Band minimum with Raman-type spin–orbit coupling, in a square lattice with plane group p4

A spin-½ particle in the infinite plane has H = p² + 0.6 p₁σy + 0.2 σz + V, where p₁ and p₂ are the components of −i∇ along ∇x and across it (on the side of ∇y), and

V = −0.8 C₁ + 0.5 C₂
C₁ = cos x + cos y
C₂ = cos(3x + y) + cos(x − 3y)

Lengths are in units of a/2π and energies of (2πħ/a)²/2m, for a square of side a. Reciprocal vectors G = (h, j) have integer entries, and |G|² = h² + j². Bound its least energy E₁ over all Bloch vectors. Γ is the point k = 0.

Bounds are rounded outwards (lower ones down, upper ones up), and squared distances are rounded up. Percentages come from the printed numbers.

Term by term V ≥ −(0.8×2 + 0.5×2) = −2.6, and subdividing the cell proves V ≥ v = −1.97. First bound E₀, the least energy of p² + V, whose eigenfunction is positive and so fully symmetric.

function | t = p² | mean square
f₁ = 1 | 0 | 1
f₂ = cos x + cos y | 1 | 1
f₃ = cos x cos y | 2 | 1/4
f₄ = cos 2x + cos 2y | 4 | 1
f₅ = cos(2x + y) + cos(x − 2y) | 5 | 1
f₆ = cos 3x + cos 3y | 9 | 1
f₇ = cos(3x + y) + cos(x − 3y) | 10 | 1
f₈ = cos(3x + 2y) + cos(2x − 3y) | 13 | 1
f₉ = cos(4x + y) + cos(x − 4y) | 17 | 1

C₁f₁ = f₂
C₂f₁ = f₇
Vf₁ = −0.8 f₂ + 0.5 f₇
C₁f₂ = f₁ + 2 f₃ + (1/2) f₄
C₂f₂ = (1/2) f₅ + (1/2) f₆ + (1/2) f₈ + (1/2) f₉
Vf₂ = −0.8 f₁ − 1.6 f₃ − 0.4 f₄ + 0.25 f₅ + 0.25 f₆ + 0.25 f₈ + 0.25 f₉

Orthogonal to f₁ and f₂, p² + V ≥ t + v ≥ 2 − 1.97 = 0.03. So E = −0.766 is a lower bound if the Schur complement of p² + V − E on f₁ and f₂ is nonnegative. Each other function lowers that by at most the product of its couplings over t + v − E, which leaves [[a, b], [b, c]], with
a = 0.766 − 0.25/8.796 ≥ 0.7375
c = 1.766 − 0.64/0.796 − 0.16/2.796 − 0.0625/3.796 − 0.0625/7.796 − 0.0625/11.796 − 0.0625/15.796 ≥ 0.871
b = −0.8
As a > 0 and ac ≥ b², E₀ ≥ −0.766. From above, f₁ + u f₂ has energy (−1.6 u + u²)/(1 + u²), and u = 0.55 gives E₀ ≤ −0.443. More functions give −0.5401 ≤ E₀ ≤ −0.5400.

Without V the least energy is min [p² − √(0.36 p² + 0.04)] = −0.2, so E₁ ≥ −2.170. Multiplying the minimizing spinor plane wave by that eigenfunction gives E₁ ≤ E₀ − 0.2 ≤ −0.740. Completing squares, H = (p₁ + 0.3σy)² + p₂² − 0.09 + 0.2σz + V. A gauge field, even a matrix one, can't bring the kinetic energy below that of the spinor's modulus, so this diamagnetic inequality gives E₁ ≥ E₀ − 0.09 − 0.2 ≥ −0.831. Or give a share s of p² to the spin terms and the rest to V, and add the two parts' least energies. These rows include the best of s = 0.1, 0.2, …, 0.9:

s | spin part ≥ | lattice part ≥ | E₁ ≥
0.2 | −0.473 | −0.624 | −1.097
0.4 | −0.270 | −0.730 | −1.000
0.6 | −0.217 | −0.868 | −1.085

V's symmetries that keep the two axes, with the spin turned to match, leave 1/2 of the zone, a quadrilateral with corners X = (0, 1/2), X′ = (0, −1/2), M = (1/2, 1/2) and M′ = (1/2, −1/2). Keep 218 spinor waves, and use H ≥ p² − 0.6 |p| − 2.17 on the rest, with |p| ≥ |G| − max |k|, in a Schur complement at energy 0.5, to get a lower matrix. Cut the domain into cells, and let μ be the lower matrix's least eigenvalue at k, which is at most the lowest band there. For any point c, μ − |k − c|² is concave in k, so its least value at the corners bounds the whole cell. With rounded entries, eight triangles give E₁ ≥ −0.842:

corners | μ there | c | squared distance to c | least difference
(0, 0), X′, (1/4, 0) | −0.785, −0.737, −0.783 | (0.12, −0.2) | 0.055, 0.105, 0.057 | −0.842
X, (0, 0), (1/4, 0) | −0.737, −0.785, −0.783 | (0.12, 0.2) | 0.105, 0.055, 0.057 | −0.842
X, M, (1/8, 1/4) | −0.737, −0.731, −0.762 | (0.24, 0.42) | 0.064, 0.074, 0.043 | −0.805
(1/8, −1/4), X′, M′ | −0.762, −0.737, −0.731 | (0.24, −0.42) | 0.043, 0.064, 0.074 | −0.805
(1/8, 1/4), M, (1/4, 0) | −0.762, −0.731, −0.783 | (0.35, 0.21) | 0.053, 0.107, 0.055 | −0.838
(1/4, 0), (1/8, −1/4), M′ | −0.783, −0.762, −0.731 | (0.35, −0.21) | 0.055, 0.053, 0.107 | −0.838
(1/4, 0), (1/2, 0), M′ | −0.783, −0.779, −0.731 | (0.37, −0.2) | 0.055, 0.057, 0.107 | −0.838
(1/4, 0), M, (1/2, 0) | −0.783, −0.731, −0.779 | (0.37, 0.2) | 0.055, 0.107, 0.057 | −0.838

Ritz's value at Γ gives E₁ ≤ −0.784187. The slack is the distance to the best upper bound, as a share of E₀ − E₁ ≈ 0.244. Now bisect the worst cell repeatedly, each half keeping its parent's bound if that is better. Here the corner values and distances aren't rounded.

method | E₁ ≥ | slack | time
diamagnetic | −0.831 | 19% | –
sharing, s = 0.4 | −1.000 | 88% | –
two triangles | −1.047 | 108% | 0.1 s
eight triangles | −0.840 | 23% | 0.7 s
30 triangles | −0.797 | 5.3% | 2.8 s
120 triangles | −0.78438 | 0.079% | 11 s
500 triangles | −0.784193 | 0.0025% | 34 s

So −0.784193 ≤ E₁ ≤ −0.784187. The spin terms gain between 1.22 and 1.23 times what they do without V. At other couplings:

spin–orbit terms times | E₀ − E₁ | without V | a near-best k
0.5 | [0.210, 0.211] | 0.200 | (0, 0)
1 | [0.244, 0.245] | 0.200 | (0, 0)
1.5 | [0.336, 0.338] | 0.252 | (0.50, 0)